Two electrons in an elliptic quantum dot in a magnetic field

Two electrons in a trap with frequencies 1 and 1.8, and a magnetic field of cyclotron frequency 1, have the relative Hamiltonian H = p² + ¼[1.25x² + 3.49y²] − 0.5L + λ/r on ℝ², in oscillator units, with λ = 2 and L the angular momentum. E₁ ≤ E₂ ≤ … are its triplet levels that are odd under inversion.

Bounds, including ρ, are rounded outwards (lower ones down, upper ones up), and the starting bound on E₅ is lowered by a further 0.001. Gaps come from the printed numbers.

At λ = 0 the modes have frequencies ½[√(2.8² + 1²) ∓ √(0.8² + 1²)], so the levels 0.8463(i + ½) + 2.1269(j + ½), with i + j odd, begin with 2.3329 at (1, 0), 3.6135 at (0, 1), 4.0255 at (3, 0), 5.3061 at (2, 1) and 5.7181 at (5, 0). The tangent 2/r ≥ 3/2.04 − r²/2.04³ takes 0.47116 off each squared trap frequency, leaving modes 0.6108 and 1.9811. So E₁ ≥ 3.377 from 1.4706 + 1.5 × 0.6108 + 0.5 × 1.9811 and E₂ ≥ 4.598 from 1.4706 + 3.5 × 0.6108 + 0.5 × 1.9811.

Trial functions are rᵏ exp(ilθ) exp(−0.35r²), with θ the angle from the x axis and |l| ≤ k ≤ D. H sends rᵏ to (l² − k²)rᵏ⁻² + λrᵏ⁻¹ + (1.4k + 1.4 − 0.5l)rᵏ + (0.3825 − 0.56 cos²θ)rᵏ⁺², and between l = −1, 1 and 3, cos²θ has diagonal 1/2, 1/2, 1/2 and couplings 1/4 and 1/4.

Levels rise with λ, and if Eₙ₊₁ ≥ ρ, a state with mean η < ρ and variance σ² proves Eₙ ≥ η − σ²/(ρ − η). So start from E₅ ≥ 5.717, and raise λ while the Ritz value of E₄ (D = 28) stays under that.
λ | Ritz values just below η | η − σ²/(ρ − η) | from here on
0.6 | 2.74, 4.07, 4.33 | 5.6374 − (4.4×10⁻¹⁵)/(5.717 − 5.6374) | E₄ ≥ 5.637

At λ = 2, take ρ = 5.637. On the lowest three Ritz vectors, each negative eigenvalue μ of H − ρ against (H − ρ)² gives one of Lehmann's lower bounds ρ + 1/μ, from E₃ down. E₁'s gap is relative to its Coulomb shift 1.28.
D | functions | E₃ | E₂ | E₁ | σ² for E₁ | gap | time
4 | 12 | [5.00, 5.41] | [3.68, 5.06] | [2.28, 3.64] | 0.081 | 106% | 9 ms
6 | 24 | [5.054, 5.118] | [4.65, 5.02] | [3.6074, 3.6162] | 0.013 | 0.69% | 20 ms
8 | 40 | [5.067, 5.088] | [4.916, 4.984] | [3.61304, 3.61379] | 0.0014 | 0.059% | 20 ms
12 | 84 | [5.08346, 5.08402] | [4.97518, 4.97617] | [3.6135695, 3.6135742] | 9.2×10⁻⁶ | 0.00037% | 40 ms
16 | 144 | [5.0839721, 5.0839768] | [4.9760808, 4.9760884] | [3.613573223, 3.613573243] | 3.9×10⁻⁸ | 1.6×10⁻⁶% | 90 ms
For E₁ alone, ρ = 4.598 would have served too. E₁'s trial state has weights 0.0027, 0.1162, 0.7674, 0.1047, 0.0084, 0.0005 in l = −3, −1, 1, 3, 5, 7, and under 0.0001 in each other l.